Density-matrix conditions for a hexagonal prism in the Hubbard model

The 12 sites have one orbital each, and the 18 bonds are 1–2–3–4–5–6, 7–8–9–10–11–12, 1–6, 1–7, 2–8, 3–9, 4–10, 5–11, 6–12 and 7–12. The Hamiltonian is H = −t Σ hᵢⱼ + U Σ nᵢ↑nᵢ↓, where hᵢⱼ = Σσ (c†ᵢσ cⱼσ + h.c.) hops along a bond. Here t = 1 and U = 4, so energies are in units of t.

We bound E₀, the lowest energy of this finite lattice model with 11 electrons and any spin, by minimizing ⟨H⟩ under conditions that every two-electron density matrix obeys. The dual solutions are verified in interval arithmetic.

Bounds are rounded outwards (lower ones down, upper ones up, after a tiny safety margin that can shift even round values). Gaps, gains and their percentages come from the printed numbers.

The one-electron levels are ±3, ±2 (twice), ±1 and 0 (four times), so 11 free electrons leave an open shell, with three in the four orbitals at 0. The best determinant found gives E₀ ≤ −8.241 and a Lanczos vector of spin 1/2 over 731,808 determinants gives E₀ ≤ −9.476, a correlation energy of 1.235.

Averaged over spin rotations and the 24 permutations of the sites that preserve H, the one- and two-electron density matrices have 304 distinct entries, which fix ⟨H⟩ and are tied by ⟨Σnᵢ⟩ = 11 and ⟨c†c(Σnᵢ − 11)⟩ = 0. Condition D asks for ⟨A†A⟩ ≥ 0 for every combination A of products cc, which gives blocks of 78 singlet and 66 triplet pairs. Alone, it lets all 55 electron pairs take the ground state of two electrons with the one-body terms divided by 10. That energy is at least −0.5657 for a singlet and −0.5001 for a triplet, so E₀ ≥ 55×(−0.5657) = −31.1135. This puts 9.87 electrons in one orbital.

Q does the same for c†c†, and G for c†c less a constant, with 144 charge and 144 spin operators. T1 and T2 ask for ⟨A†A + AA†⟩ ≥ 0 with A made of ccc or of c†cc, in which three-electron terms cancel. Here their terms lie on at most two sites or on one of the 36 connected triples. Symmetry splits the blocks further.

conditions | largest block | seconds | E₀ ≥ | gap/correlation energy
DQ | 16 | 0.3 | −13.042 | 289%
DG | 20 | 0.8 | −10.902 | 115%
DQG | 20 | 1 | −10.764 | 104%
DQG + T1 | 27 | 1.5 | −10.642 | 94%
DQG + T2 terms within a bond | 20 | 1.2 | −10.764 | 104%
DQG + T2 terms on any two sites | 56 | 1.9 | −10.732 | 102%
DQG + T1 + T2 | 83 | 4.8 | −10.472 | 81%
DQG at Sᶻ = ½, without the spin average | 40 | 8.7 | −10.704 | 99%

The optima found violate the missing conditions by these lowest eigenvalues, for A with a unit vector of coefficients over distinct products of spin orbitals.

optimum | Q (singlet, triplet) | G (charge, spin) | T1 (spin ½, 3/2) | T2 (spin ½, 3/2)
D | −4.1, −4.1 | −7.9, −44 | −3.4, −2.1 | −15, −14
DQ | imposed | −0.63, −0.51 | −0.070, −0.025 | −0.61, −0.48
DG | −0.054, −0.022 | imposed | −0.047, −0.013 | −0.051, −0.016
DQG | imposed | imposed | −0.025, ≥ 0 | −0.033, −0.017
DQG + T1 | imposed | imposed | imposed | −0.019, −0.014

A most violated T2 operator at the DQG optimum has 9%, 73% and 18% of its weight on one, two and three sites. Of the 0.292 that T1 and T2 gain together, T1 alone brings 42% and T2 within bonds 0%. Taking one block out of DQG lowers its unrounded bound by 0.410 for G's spin block, 0.344 for D's singlets, 0.127 for Q's singlets, 0.087 for G's charge block, 0.005 for D's triplets and 0.001 for Q's triplets. Some of the uncertified optimal moments compare with the symmetry-averaged trial state's as follows.

moment | DQ | DQG | all five | trial state
⟨n₁↑n₁↓⟩ | 0.025 | 0.058 | 0.071 | 0.087
⟨h₁₂⟩ | 0.916 | 0.808 | 0.845 | 0.870
⟨h₁₇⟩ | 0.544 | 0.638 | 0.627 | 0.537
⟨S₁·S₂⟩ | −0.510 | −0.222 | −0.232 | −0.231
⟨S₁·S₇⟩ | −0.199 | −0.155 | −0.144 | −0.122
natural occupation 5 | 0.831 | 0.833 | 0.792 | 0.911
natural occupation 6 | 0.831 | 0.833 | 0.792 | 0.911
natural occupation 7 | 0.670 | 0.750 | 0.757 | 0.664

As the electron number N varies, the first three rungs give these lower bounds.

N | best determinant | trial spin | E₀ ≤ | DQ | DG | DQG | last gap/correlation energy
7 | −10.999 | 1/2 | −12.296 | −14.000 | −12.795 | −12.744 | 35%
8 | −10.771 | 0 | −12.381 | −14.567 | −12.976 | −12.915 | 33%
9 | −9.837 | 1/2 | −11.466 | −14.413 | −12.683 | −12.568 | 68%
10 | −9.004 | 0 | −10.520 | −13.889 | −11.982 | −11.826 | 86%
11 | −8.241 | 1/2 | −9.476 | −13.042 | −10.902 | −10.764 | 104%
12 | −7.563 | 0 | −8.461 | −11.635 | −9.309 | −9.246 | 87%
13 | −4.241 | 1/2 | −5.476 | −9.042 | −7.141 | −6.764 | 104%